Testing whether energies add for a cosh-type well on the line

(a) A particle on the line has H = −d²/dx² + V with V = cosh²x − 4 sech⁴x (ħ²/2m = 1). E₀ is its lowest energy. The ground state has no node, so work among even states. Put y = sech²x ∈ (0, 1], so that y′ = −2y tanh x, tanh²x = 1 − y and V = 1/y − 4y². Let e₁ and e₂ be the corresponding energies with V replaced by V₁ = 1/y and by V₂ = −4y². Prove or refute the claim E₀ ≥ e₁ + e₂.
(b) As in (a), with V = 9 cosh²x − 4 sech⁴x (which becomes 9/y − 4y²), V₁ = −4y² and V₂ = 9/y.

Bounds are rounded outwards (lower ones down, upper ones up). Percentages and bounds on e₁ + e₂ come from the rounded numbers as printed.

(a) Adding the two Hamiltonians counts the kinetic energy twice, so the claim is not automatic. For real W(x), integrating ‖ψ′ + Wψ‖² by parts gives H = A†A + U, with A = d/dx + W and U = V + W′ − W². As A†A ≥ 0, H ≥ inf U, and a number lies under U if the difference can be written with no negative term.

For V₁. With W = (a + by) tanh x, U = 1/y − a² + (a² − 2ab + a − 2b)y + (2ab − b² + 3b)y² + b²y³, and inf U is largest near a = 1.78 and b = −0.718. For W = (2 − y) tanh x,
  W′ = 4y − 3y² and W² = 4 − 8y + 5y² − y³
  U = 1/y − 4 + 12y − 8y² + y³
  y(U − 2) = 1 − 6y + 12y² − 8y³ + y⁴ = (1 − y)[(y − 2/5)²(31/5 − y) + 1/125 + 3y/25] ≥ 0
so e₁ ≥ 2.

For V₂. With W = (a + by) tanh x, U = −a² + (a² − 2ab + a − 2b)y + (2ab − b² + 3b − 4)y² + b²y³, and inf U is largest near a = 1.40 and b = 0.639. For W = (11/8 + 11y/16) tanh x,
  W′ = 33y²/16 and W² = 121/64 − 363y²/256 − 121y³/256
  U = −121/64 − 133y²/256 + 121y³/256
  U + 2 = 7/64 − 133y²/256 + 121y³/256 = (y − 3/4)²(97/512 + 121y/256) + 23/8192 + 75y/4096 ≥ 0
so e₂ ≥ −2.

For V. The state ψ = (sech x)^a has ⟨yⁿ⁺¹⟩/⟨yⁿ⟩ = 2(a + n)/(2a + 2n + 1), and kinetic energy a²/(2a + 1). So ⟨H⟩ = a²/(2a + 1) + (2a − 1)/(2(a − 1)) − 16a(a + 1)/((2a + 1)(2a + 3)), which has a minimum near a = 2.58, and a = 5/2 gives E₀ ≤ 25/24 + 4/3 − 35/12 = −13/24 < −0.54.

So E₀ ≤ −0.54 < 0.00 ≤ e₁ + e₂, and the claim is false. Numerically (uncertified) e₁ ≈ 2.211, e₂ ≈ −1.957 and E₀ ≈ −0.553, so the sum is off by 33% of the zero-point energy (2.45).

(b) For V₁. With W = ay tanh x, U = −2ay + (−a² + 3a − 4)y² + a²y³, and inf U is largest near a = 1.78. For W = (5y/3) tanh x,
  W′ = 5y² − 10y/3 and W² = 25y²/9 − 25y³/9
  U = −10y/3 − 16y²/9 + 25y³/9
  U + 121/50 = 121/50 − 10y/3 − 16y²/9 + 25y³/9 = (y − 9/10)²(7/8 + 25y/9) + (169/72)(y − 111/130)² ≥ 0
so e₁ ≥ −121/50 = −2.42.

For V₂. With W = a tanh x, U = 9/y − a² + (a² + a)y, and inf U is largest near a = 3.03. For W = 3 tanh x,
  W′ = 3y and W² = 9 − 9y
  U = 9/y − 9 + 12y
  y(U − 471/40) = 9 − 831y/40 + 12y² = 12(y − 277/320)² + 213/25600 ≥ 0
so e₂ ≥ 471/40 > 11.77.

For V. The state ψ = (sech x)^a has ⟨yⁿ⁺¹⟩/⟨yⁿ⟩ = 2(a + n)/(2a + 2n + 1), and kinetic energy a²/(2a + 1). So ⟨H⟩ = a²/(2a + 1) + 9(2a − 1)/(2(a − 1)) − 16a(a + 1)/((2a + 1)(2a + 3)), which has a minimum near a = 4.48, and a = 5 gives E₀ ≤ 25/11 + 81/8 − 480/143 = 10343/1144 < 9.05.

So E₀ ≤ 9.05 < 9.35 ≤ e₁ + e₂, and the claim is false. Numerically (uncertified) e₁ ≈ −1.957, e₂ ≈ 12.233 and E₀ ≈ 8.990, so the sum is off by 32% of the zero-point energy (3.99).